Choosing N-representability conditions beyond P, Q and G: 8 electrons in 6 orbitals of the anion C=[C-]C=N with its C1–C2–C3–N dihedral at 150°

The anion C₃H₄N⁻ (SMILES C=[C-]C=N, with its heavy atoms numbered from the left), turned about its C2–C3 bond so that the dihedral C1–C2–C3–N is 150° (from 102°). Bond lengths in Å: C2–C3 1.36; C3–N 1.32. We keep 8 electrons in 6 localized RHF/6-31G orbitals, and freeze the other 22. Filled in the mean field: 1 = σ(C2–C3), 2 = sp(N), 3 = π(C3–N), 4 = sp(C2). Empty: 5 = π*(C3–N), 6 = σ*(C2–C3).

H = Σ h_pq E_pq + ½ Σ (pq|rs)(E_pq E_rs − δ_qr E_ps), where E_pq = a_p†a_q + b_p†b_q, and a and b annihilate up and down electrons. Our bounds are for this finite model, defined by these rounded integrals, with h_pq = h_qp, (pq|rs) = (qp|rs) = (rs|pq) and all others zero. Repulsion integrals under 8 were replaced by their mean field. All energies are in millihartree.
h11 = −3490, h22 = −2979, h33 = −2832, h44 = −2444, h55 = −2600, h66 = −2247, h12 = 7, h13 = −12, h14 = −108, h15 = 11, h16 = 44, h23 = 7, h24 = −12, h25 = −8, h26 = 17, h34 = 62, h35 = 62, h36 = −17, h45 = 105, h46 = −72, h56 = −36
(11|11) = 748, (11|22) = 262, (11|33) = 348, (11|44) = 467, (11|55) = 448, (11|66) = 686, (22|22) = 751, (22|33) = 488, (22|44) = 224, (22|55) = 415, (22|66) = 268, (33|33) = 492, (33|44) = 259, (33|55) = 455, (33|66) = 351, (44|44) = 513, (44|55) = 328, (44|66) = 470, (55|55) = 491, (55|66) = 454, (66|66) = 682
(13|13) = 14, (14|14) = 42, (15|15) = 25, (16|16) = 150, (23|23) = 45, (25|25) = 32, (34|34) = 10, (35|35) = 130, (36|36) = 9, (45|45) = 48, (46|46) = 26, (56|56) = 28
(11|12) = −12, (11|26) = −15, (11|34) = −32, (11|35) = 102, (11|46) = 13, (11|56) = 10, (22|14) = 12, (22|16) = −32, (22|25) = 8, (22|26) = 33, (22|34) = 27, (22|35) = −153, (22|36) = 9, (22|45) = −49, (22|46) = 9, (33|16) = −58, (33|35) = −64, (33|45) = −57, (33|46) = 11, (44|12) = −8, (44|14) = 27, (44|16) = 73, (44|26) = −10, (44|35) = 46, (44|45) = 74, (44|46) = 8, (44|56) = 10, (55|16) = −68, (55|34) = −16, (55|35) = 14, (55|45) = −47, (55|46) = 12, (66|12) = −10, (66|26) = −16, (66|34) = −28, (66|35) = 97, (66|45) = 12, (66|46) = 8, (66|56) = 9
(13|14) = −9, (13|15) = 17, (13|36) = −9, (13|56) = −16, (14|36) = 8, (14|45) = 11, (14|46) = 18, (14|56) = 22, (15|36) = −13, (15|46) = 12, (15|56) = −19, (16|34) = 15, (16|35) = −29, (16|45) = 57, (16|46) = −10, (23|24) = 8, (23|25) = −36, (26|35) = −13, (34|35) = −32, (34|45) = 8, (36|56) = 13

How cheaply can we bound the energy E of the lowest singlet to within 0.05? The variational 2-RDM (two-electron reduced density matrix) lower bound, or bootstrap, is a semidefinite program. Its unknowns are the one- and two-body moments (expectation values), and it minimizes ⟨H⟩ under conditions that the true state meets. The moments that it finds, the minimizer, need not be those of any state. They can be taken real, and averaged over spin rotations. We start with the sum rules ⟨N⟩ = 8, ⟨E_pq N⟩ = 8⟨E_pq⟩ and ⟨S²⟩ = 0, and with ⟨O†O⟩ ≥ 0 for every O that removes two electrons (the P condition), adds two (Q) or moves one (G). At each step we try further conditions, going on to larger ones, up to a limit, if none gains much. We shortlist them by their results, and from that list keep the cheapest that meets the target, or else the cheapest that gains at least two thirds as much as the best.

For orbital 1, say, α1 = a1†a1, β1 = b1†b1, α1′ = 1 − α1, n1 = E11, m1 = 2 − n1, S1 is its spin, and z1, s1 and d1 project on zero, single and double occupation. A configuration lists the number of electrons in each orbital. The upper bound comes from a trial state, here the lowest singlet eigenvector, at −13057.798. Its main configurations, with their weights rounded down, are 222200 96.0%, 220220 2.5%, 122111 0.34%, 022202 0.31%, 222020 0.30%, 221210 0.12%. Numbers are computed in floating point unless they are called proved. Proved bounds are rounded outwards. Unproved energies and gains can be off by 1 in their last digit, as we round them so that they add up. Working uses the printed numbers, an expectation value given without working uses the unrounded moments, and a 0 may be a small number rounded.

Step 1. P, Q and G give −13059.068, which leaves a gap of 1.270. We show a few of the moments, rounded, in units of 10⁻⁴. We mostly pick ones that differ a lot from the trial state's, or that a test below depends on.
moment | meaning | trial state | minimizer
m1m3 | holes in σ(C2–C3) times holes in π(C3–N) | 12 | 41
m1n5 | holes in σ(C2–C3) times electrons in π*(C3–N) | 57 | 91
m1n6 | holes in σ(C2–C3) times electrons in σ*(C2–C3) | 176 | 203
m3n6 | holes in π(C3–N) times electrons in σ*(C2–C3) | 14 | 47
n5n6 | electrons in π*(C3–N) times electrons in σ*(C2–C3) | 52 | 109
E61² | a pair from σ(C2–C3) to σ*(C2–C3) | −1139 | −1194
E51E63 | electrons from σ(C2–C3) to π*(C3–N) and from π(C3–N) to σ*(C2–C3) | 141 | 339
Against the trial state, the minimizer changes the terms of H that move no electrons by +1.50. Among the others, it saves most on moving a pair from σ(C2–C3) to σ*(C2–C3) (−0.83), then two electrons from σ(C2–C3) and π(C3–N) to π*(C3–N) and σ*(C2–C3) (−0.51), then a pair from σ(C2–C3) to π*(C3–N) (−0.49).

Erdahl's T2 condition is ⟨O†O + OO†⟩ ≥ 0 for any sum O of products of a creator followed by two annihilators. The three-body terms cancel. The negative eigenvalues of the whole T2 matrix, over spin orbitals, add up to −1128 in those units, with most weight on products of the orbitals 5†16 (7%), 3†16 (4%), 5†36 (4%) and 1†35 (4%).

To find the numbered tests, we scan thousands of simple inequalities at the minimizer, and pick a few that it breaks, favouring short ones with a large estimated gain. For contrast, we sometimes add one that it meets.

(1) An odd number of electrons in σ(C2–C3), π*(C3–N) and σ*(C2–C3) leaves a net spin. With Y = m1 + n5 − n6 − 1 and T = S1 + S5 + S6, Y + 2Tz is odd, so its square is at least 1, and averaging over rotations gives 3Y² + 4T² ≥ 3.
⟨Y²⟩ = ⟨1 − m1 − n5 + 3 n6 + 2 z1 + 2 d5 + 2 d6 + 2 m1n5 − 2 m1n6 − 2 n5n6⟩ = 10000 − 118 − 673 + 3(128) + 2(41) + 2(304) + 2(43) + 2(91) − 2(203) − 2(109) = 9927
⟨T²⟩ = ⟨¾ s1 + ¾ s5 + ¾ s6 + 2 S1·S5 + 2 S1·S6 + 2 S5·S6⟩ = ¾(36) + ¾(65) + ¾(41) + 2(6) + 2(−23) + 2(−18) = 36.5
⟨3Y² + 4T² − 3⟩ = 3(9927) + 4(36.5) − 30000 = −73, which is impossible. The trial state gives 109. Mixing in 73/182 ≈ 40% of the trial state would repair it, so alone it can close at most that much of the gap.

(2) An orbital that is empty or doubly occupied acts as a spin ½ (Anderson's pseudospin), which adding a pair flips. W = ¼[(n1 − 1)(n4 − 1) + (E14² + E41²)] is a product of the pseudospins of σ(C2–C3) and sp(C2). It is ¼ or −¾ if neither is singly occupied, and otherwise 0. So W ≤ ¼(1 − s4).
⟨¼(1 − s4) − W⟩ = ⟨¼ m1 + ½ z4 − ¼ m1m4 − ½ E41²⟩ = ¼(118) + ½(38) − ¼(50) − ½(51) = 10.5, so it holds. The trial state gives 20.7.

(3) This tests the amplitude for moving two electrons from sp(C2) and π*(C3–N) to σ(C2–C3) and σ*(C2–C3) with the T2 operators u = b5†a1a6 and v = b1†a1a4, writing (u,v) for ⟨u†v + vu†⟩.
(u,u) = ⟨α1β5′α6 + α1′β5α6′⟩ = ⟨½ n6 + ¼ m1n5 − ¼ m1n6 − ¼ n5n6 + ⅓ S1·S5 + ⅓ S1·S6 + ⅓ S5·S6⟩ = ½(128) + ¼(91) − ¼(203) − ¼(109) + ⅓(6) + ⅓(−23) + ⅓(−18) ≈ −2.9, which is already impossible
(v,v) = ⟨α1β1′α4 + α1′β1α4′⟩ = ⟨½ m1 − z1 + ⅔ S1·S4⟩ = ½(118) − 41 + ⅔(−7) ≈ 13.3
(u,v) = ⟨−a6†b1†b5a4⟩ = ⟨−⅙ E14E65 − ⅓ E64E15⟩ = −⅙(−26) − ⅓(−19) ≈ 10.7
For O = 2u − v, (O,O) = 4(−2.9) + 13.3 − 4(10.7) ≈ −41, which is impossible. The trial state gives 9.2. So alone it can close at most 41/50.2 ≈ 82% of the gap.

T2′ extends T2 by letting each of its two squares add its own single annihilators, on any of the same orbitals, to O. Braces limit O to some orbitals. Three sets in braces give the orbitals for each of O's three factors. Doublet or quartet limits O to that spin. We can ask that a few orbitals have a positive reduced density matrix, with only the electron numbers and spins that the other orbitals can complete. Its higher moments are new unknowns, shared with any other condition on those orbitals. A triangle inequality says that the probabilities of an occupation pattern on three spin orbitals and of its opposite have a nonnegative sum.
A condition's cost is its number of Lagrange multipliers: one for an equation or inequality, and r(r + 1)/2 for each spin block with r rows, which makes 2034 for P, Q and G. Its least eigenvalue is that of its matrix at the current minimizer, in the moments' units, with a row for each distinct product of operators. Its gain is the rise in the bound when we add it and solve again. A density matrix has a row for each allowed state. Higher moments are chosen to make the least eigenvalue as large as possible, even where kept conditions share them.
To search for good orbitals for a type of condition, we estimate the gains of many choices, solve with up to three of the most promising, and list the best. Other candidates may just take the orbitals of a numbered test. In all we solve with 17 conditions, and list 9.
condition | cost | least eigenvalue | gain
(1) alone | 1 | – | 0.018
(3) alone | 1 | – | 0.149
(3) with any coefficients | 3 | −8.2 | 0.153
quartet T2 on {1,5,6} | 45 | −8.4 | 0.107
(1) for every choice of orbitals | 60 | – | 0.018
T2′ on {1,2} | 81 | 1.1 | 0.000
density matrix of {1,4,6} | 91 | −1.1 | 0.359
doublet T2 on {1,3,4,5}†{1,6}{4,6} | 406 | −9.4 | 0.379
all triangle inequalities | 440 | −3.0 | 0.018
We keep the density matrix of {1,4,6}, and the gap falls to 0.911.

Step 2. The unit is now 10⁻⁵.
moment | meaning | trial state | minimizer
z1 | σ(C2–C3) empty | 342 | 395
m1m3 | holes in σ(C2–C3) times holes in π(C3–N) | 119 | 404
m3n6 | holes in π(C3–N) times electrons in σ*(C2–C3) | 137 | 457
E61² | a pair from σ(C2–C3) to σ*(C2–C3) | −11386 | −11840
E31E65 | electrons from σ(C2–C3) to π(C3–N) and from π*(C3–N) to σ*(C2–C3) | 966 | 1403

The negative eigenvalues of T2 add up to −8009, led by 1†16 (4%), 5†56 (4%), 5†16 (4%) and 3†35 (4%).

(4) This tests the amplitude for moving two electrons from σ(C2–C3) and π*(C3–N) to π(C3–N) and σ*(C2–C3) with the T2 operators u = b1†a1a6, v = b4†a4a6 and w = b3†a1a5.
(u,u) = ⟨α1β1′α6 + α1′β1α6′⟩ = ⟨½ m1 − z1 + ⅔ S1·S6⟩ = ½(1173) − 395 + ⅔(−253) ≈ 22.8
(v,v) = ⟨α4β4′α6 + α4′β4α6′⟩ = ⟨½ m4 − z4 + ⅔ S4·S6⟩ = ½(1201) − 360 + ⅔(71) ≈ 288
(w,w) = ⟨α1β3′α5 + α1′β3α5′⟩ = ⟨½ m1 − ¼ m1m3 − ¼ m1n5 + ¼ m3n5 + ⅓ S1·S3 + ⅓ S1·S5 + ⅓ S3·S5⟩ = ½(1173) − ¼(404) − ¼(845) + ¼(10819) + ⅓(−36) + ⅓(97) + ⅓(−125) ≈ 2958
(u,v) = ⟨−a1†b4†b1a4⟩ = ⟨⅔ S1·S4⟩ = ⅔(−95) ≈ −63
(u,w) = ⟨−a6†b3†b1a5⟩ = ⟨−⅓ E31E65 − ⅙ E61E35⟩ = −⅓(1403) − ⅙(−645) ≈ −360
(v,w) = 0
For O = 12u + 3v + w, (O,O) = 144(22.8) + 9(288) + 2958 + 72(−63) + 24(−360) + 6(0) ≈ −4343, which is impossible. The trial state gives 2389.

(5) W = 3 S1·S6 − 5 S1·S5 vanishes unless σ(C2–C3) has an unpaired electron. If only orbital 6 has one too, W ≥ −9/4, and if only 5 has, W ≥ −5/4. If both have, W is −½ in the quartet and −3 or 4 in the doublets. So W ≥ −3 s1.
⟨3 s1 + 3 S1·S6 − 5 S1·S5⟩ = 3(382) + 3(−253) − 5(97) = −98, which is impossible. The trial state gives 160.

We solve with 15 conditions, and list 8.
condition | cost | least eigenvalue | gain
T2′ on {1,2} | 81 | 11 | 0.000
density matrix of {1,5,6} | 91 | −5.5 | 0.149
T2 on {1,3,4}†{1}{5,6} | 99 | −43 | 0.126
(5) for every choice of orbitals | 120 | – | 0.010
quartet T2 on {1,3,5,6} | 300 | −79 | 0.263
doublet T2 on {3,5}†{1,6}{3,4,5} | 300 | −111 | 0.290
T2 on {1,3,4}†{1,4}{5,6} | 378 | −53 | 0.150
doublet T2 on {1,3,4,5}†{1,6}{4,6} | 406 | −44 | 0.101
We keep doublet T2 on {3,5}†{1,6}{3,4,5}, and the gap falls to 0.621.

Step 3. The unit is now 10⁻⁴.
moment | meaning | trial state | minimizer
m1m3 | holes in σ(C2–C3) times holes in π(C3–N) | 12 | 21
m1n5 | holes in σ(C2–C3) times electrons in π*(C3–N) | 57 | 74
m1n6 | holes in σ(C2–C3) times electrons in σ*(C2–C3) | 176 | 185
n5n6 | electrons in π*(C3–N) times electrons in σ*(C2–C3) | 52 | 73
E61² | a pair from σ(C2–C3) to σ*(C2–C3) | −1139 | −1159

T1 is like T2, but for products of three annihilators. The negative eigenvalues of T1 add up to −43, led by 156 (16%), 355 (15%), 166 (13%) and 456 (10%). Those of T2 add up to −472, led by 5†16 (5%), 4†35 (4%), 3†16 (3%) and 5†46 (3%).

(6) This tests the amplitude for moving a pair from σ(C2–C3) to π(C3–N) with the T2 operators u = b3†a1a6, v = b3†a3a5, w = b1†a3a6 and x = b3†a4a5.
(u,u) = ⟨α1β3′α6 + α1′β3α6′⟩ = ⟨½ m1 − ¼ m1m3 − ¼ m1n6 + ¼ m3n6 + ⅓ S1·S3 + ⅓ S1·S6 + ⅓ S3·S6⟩ = 2
(v,v) = ⟨α3β3′α5 + α3′β3α5′⟩ = ⟨½ m3 − z3 + ⅔ S3·S5⟩ = 5
(w,w) = ⟨β1′α3α6 + β1α3′α6′⟩ = ⟨½ m3 − ¼ m1m3 + ¼ m1n6 − ¼ m3n6 + ⅓ S1·S3 + ⅓ S1·S6 + ⅓ S3·S6⟩ = 297
(x,x) = ⟨β3′α4α5 + β3α4′α5′⟩ = ⟨½ m4 − ¼ m3m4 + ¼ m3n5 − ¼ m4n5 + ⅓ S3·S4 + ⅓ S3·S5 + ⅓ S4·S5⟩ = 264
(u,v) = ⟨a1†a6†a5a3⟩ = ⟨⅙ E13E65 − ⅙ E63E15⟩ = 1
(u,w) = ⟨−a3†b3†b1a1⟩ = ⟨−½ E31²⟩ = −23
(u,x) = ⟨a1†a6†a5a4⟩ = ⟨⅙ E14E65 − ⅙ E64E15⟩ = −3
(v,w) = ⟨−a6†b3†b1a5⟩ = ⟨−⅓ E31E65 − ⅙ E61E35⟩ = −25
(v,x) = ⟨−a4†a3 + a4†a3β3′ + a4†a3α5⟩ = ⟨−½ E43 + ½ E43m3 + ⅙ E43n5 − ⅙ E53E45⟩ = −25
(w,x) = 0
For O = 20u + 17v + 3w + 2x, (O,O) = 400(2) + 289(5) + 9(297) + 4(264) + 680(1) + 120(−23) + 80(−3) + 102(−25) + 68(−25) + 12(0) = −596, which is impossible. The trial state gives 905.

We solve with 15 conditions, and list 7.
condition | cost | least eigenvalue | gain
quartet T2 on {1,2,3} | 45 | 1.3 | 0.000
T2′ on {1,2} | 81 | −0.04 | 0.000
quartet T2 on {1,3,5,6} | 300 | −2.7 | 0.034
density matrices of {1,2,3}, {1,2,4}, {1,2,5} and {1,2,6} | 364 | −0.13 | 0.005
T2 on {1,3}†{5,6}{1,3,4} | 378 | −1.3 | 0.020
T1 on {1,3,4,5,6} | 875 | −5.2 | 0.137
T2 on {1,3,4,5}†{5,6}{1,3,6} | 1200 | −3.8 | 0.094
The last addition has cut the gain of quartet T2 on {1,3,5,6} from 0.263 to 0.034. We keep T1 on {1,3,4,5,6}, and the gap falls to 0.484.

Step 4.
moment | meaning | trial state | minimizer
m1n5 | holes in σ(C2–C3) times electrons in π*(C3–N) | 57 | 68
m2n6 | holes in sp(N) times electrons in σ*(C2–C3) | 2 | 11
n5n6 | electrons in π*(C3–N) times electrons in σ*(C2–C3) | 52 | 70
E61² | a pair from σ(C2–C3) to σ*(C2–C3) | −1139 | −1152
E62E53 | electrons from sp(N) to σ*(C2–C3) and from π(C3–N) to π*(C3–N) | 236 | 349
Against the trial state, the minimizer changes the terms of H that move no electrons by +0.95. Among the others, it saves most on moving two electrons from sp(N) and π(C3–N) to π*(C3–N) and σ*(C2–C3) (−0.29), then a pair from σ(C2–C3) to σ*(C2–C3) (−0.20), then two electrons from σ(C2–C3) and π(C3–N) to π*(C3–N) and σ*(C2–C3) (−0.17).

The negative eigenvalues of T2 add up to −325, led by 5†16 (4%), 3†35 (4%), 4†35 (4%) and 5†46 (3%).

We solve with 12 conditions, and list 5.
condition | cost | least eigenvalue | gain
T2′ on {1,2} | 81 | 0.64 | 0.000
quartet T2 on {1,3,4,5} | 300 | −1.3 | 0.014
density matrix of {1,3,5,6} | 507 | −0.19 | 0.214
T2 on {1,3,4,5}†{5,6}{1,3,6} | 1200 | −1.2 | 0.033
T2 on {1,3,4,5}†{1,6}{1,3,5} | 1200 | −1.6 | 0.054
We keep the density matrix of {1,3,5,6}, and the gap falls to 0.270.

Step 5.
moment | meaning | trial state | minimizer
n6 | electrons in σ*(C2–C3) | 116 | 120
m4n5 | holes in sp(C2) times electrons in π*(C3–N) | 180 | 187
n5n6 | electrons in π*(C3–N) times electrons in σ*(C2–C3) | 52 | 60
E61² | a pair from σ(C2–C3) to σ*(C2–C3) | −1139 | −1150
E61E54 | electrons from σ(C2–C3) to σ*(C2–C3) and from sp(C2) to π*(C3–N) | −1108 | −1122

The negative eigenvalues of T1 add up to −7, led by 456 (21%), 355 (17%), 155 (11%) and 356 (9%). Those of T2 add up to −172, led by 4†35 (4%), 5†46 (4%), 4†15 (3%) and 4†46 (3%).

We solve with 16 conditions, and list 8.
condition | cost | least eigenvalue | gain
T2′ on {2,6} | 81 | −0.05 | 0.001
quartet T2 on {1,3,4,5} | 300 | −0.52 | 0.006
density matrices of {1,3,4,5} and {1,3,4,6} | 1014 | −0.09 | 0.093
doublet T2 on {1,3,4,5}†{1,6}{1,4,5,6} | 1176 | −1.8 | 0.026
T2 on {3,4,5,6}†{1,6}{4,5,6} | 1200 | −1.8 | 0.023
all of T1 | 2695 | −1.4 | 0.054
T2 on {1,3,4,5,6}†{1,4,5}{1,5,6} | 2950 | −2.2 | 0.045
T2′ on {1,3,4,5}†{1,3,4,6}{1,3,4,6} | 3075 | −2.0 | 0.044
We keep the density matrices of {1,3,4,5} and {1,3,4,6}, and the gap falls to 0.177.

Step 6. The unit is now 10⁻⁵.
moment | meaning | trial state | minimizer
n6 | electrons in σ*(C2–C3) | 1164 | 1191
m1m2 | holes in σ(C2–C3) times holes in sp(N) | 1 | 16
m2n6 | holes in sp(N) times electrons in σ*(C2–C3) | 17 | 45
E61² | a pair from σ(C2–C3) to σ*(C2–C3) | −11386 | −11483
E61E54 | electrons from σ(C2–C3) to σ*(C2–C3) and from sp(C2) to π*(C3–N) | −11083 | −11313

The negative eigenvalues of T1 add up to −43, led by 456 (22%), 356 (19%), 156 (13%) and 155 (10%). Those of T2 add up to −936, led by 2†35 (4%), 5†56 (4%), 5†46 (4%) and 4†35 (4%).

We solve with 11 conditions, and list 9.
condition | cost | least eigenvalue | gain
all triangle inequalities | 440 | 1.7 | 0.000
all of T1 | 2695 | −10 | 0.032
doublet T2 on {1,3,4,5,6}†{1,5,6}{1,4,5,6} | 2850 | −11 | 0.016
quartet T2 on {1,3,4,5,6}†{1,3,4,5,6}{2,3,4,5,6} | 2850 | −14 | 0.046
T2′ on {2,3,5,6} | 2928 | −2.6 | 0.003
T2′ on {1,2,3,4,5}†{1,3,5}{4,5,6} | 5573 | −9.9 | 0.042
doublet T2 on {1,2,3,4,5,6}†{5,6}{1,2,3,4,5,6} | 7260 | −11 | 0.023
T2′ on {1,2,3,4,6}†{1,3,4}{1,2,3,4,5,6} | 12708 | −18 | 0.059
doublet T2 on {1,2,3,4,5,6}†{1,3,4}{1,2,3,4,5,6} | 13203 | −21 | 0.065
We keep quartet T2 on {1,3,4,5,6}†{1,3,4,5,6}{2,3,4,5,6}, and the gap falls to 0.131.

Step 7.
moment | meaning | trial state | minimizer
m4 | holes in sp(C2) | 1159 | 1178
n6 | electrons in σ*(C2–C3) | 1164 | 1185
m2n6 | holes in sp(N) times electrons in σ*(C2–C3) | 17 | 31
E61² | a pair from σ(C2–C3) to σ*(C2–C3) | −11386 | −11469
E61E54 | electrons from σ(C2–C3) to σ*(C2–C3) and from sp(C2) to π*(C3–N) | −11083 | −11251
Against the trial state, the minimizer changes the terms of H that move no electrons by +0.341. Among the others, it saves most on moving two electrons from σ(C2–C3) and sp(C2) to π*(C3–N) and σ*(C2–C3) (−0.165), then a pair from σ(C2–C3) to σ*(C2–C3) (−0.125), then two electrons from sp(N) and π(C3–N) to π*(C3–N) and σ*(C2–C3) (−0.079).

The negative eigenvalues of T1 add up to −17, led by 356 (31%), 166 (17%), 156 (16%) and 456 (9%). Those of T2 add up to −270, led by 3†35 (9%), 2†35 (8%), 4†26 (4%) and 4†35 (4%).

condition | cost | least eigenvalue | gain
all of T1 | 2695 | −5.6 | 0.011
quartet T2 | 4095 | −6.4 | 0.024
doublet T2 on {1,2,3,4,5,6}†{1,3,4}{1,2,3,4,5,6} | 13203 | −13 | 0.029
We keep quartet T2, and the gap falls to 0.107.

Step 8.
moment | meaning | trial state | minimizer
m1 | holes in σ(C2–C3) | 1133 | 1148
m4 | holes in sp(C2) | 1159 | 1177
n6 | electrons in σ*(C2–C3) | 1164 | 1182
E61² | a pair from σ(C2–C3) to σ*(C2–C3) | −11386 | −11461
E61E54 | electrons from σ(C2–C3) to σ*(C2–C3) and from sp(C2) to π*(C3–N) | −11083 | −11260

The negative eigenvalues of T2 add up to −83, led by 3†35 (14%), 4†35 (7%), 2†35 (6%) and 1†35 (5%).

condition | cost | least eigenvalue | gain
doublet T2 on {1,2,3,4,5,6}†{1,3,4}{1,2,3,4,5,6} | 13203 | −6.3 | 0.012
doublet T2 | 23436 | −7.9 | 0.089
all of T2 | 27531 | −7.9 | 0.089
We keep doublet T2, and the gap falls to 0.018.

These eight additions cost 33168, and meet the target. Leaving out each addition in turn would lose 0.000, 0.000, 0.000, 0.002, 0.002, 0.000, 0.000 and 0.089. So quartet T2, the costliest that the target can spare, could now be dropped, which would save 4095 and leave a gap of 0.018. For comparison, P, Q and G would leave 0.457 with all of T1 at a cost of 2695, or 0.020 with all of T2′ at a cost of 30201.

For the conditions that we kept, the Lagrange multipliers write H as a constant plus terms with nonnegative expectation values (a sum-of-squares certificate, too long to print). Rounding them and the trial state, checking in exact arithmetic and rounding the result outwards proves −13057.816 ≤ E ≤ −13057.797.
Evaluating the certificate in the trial state shows where the remaining gap is, rounded so as to add up: 0.001 in G, 0.001 in the density matrices of {1,3,4,5} and {1,3,4,6} and 0.016 in doublet T2. The other conditions have under 0.001 each.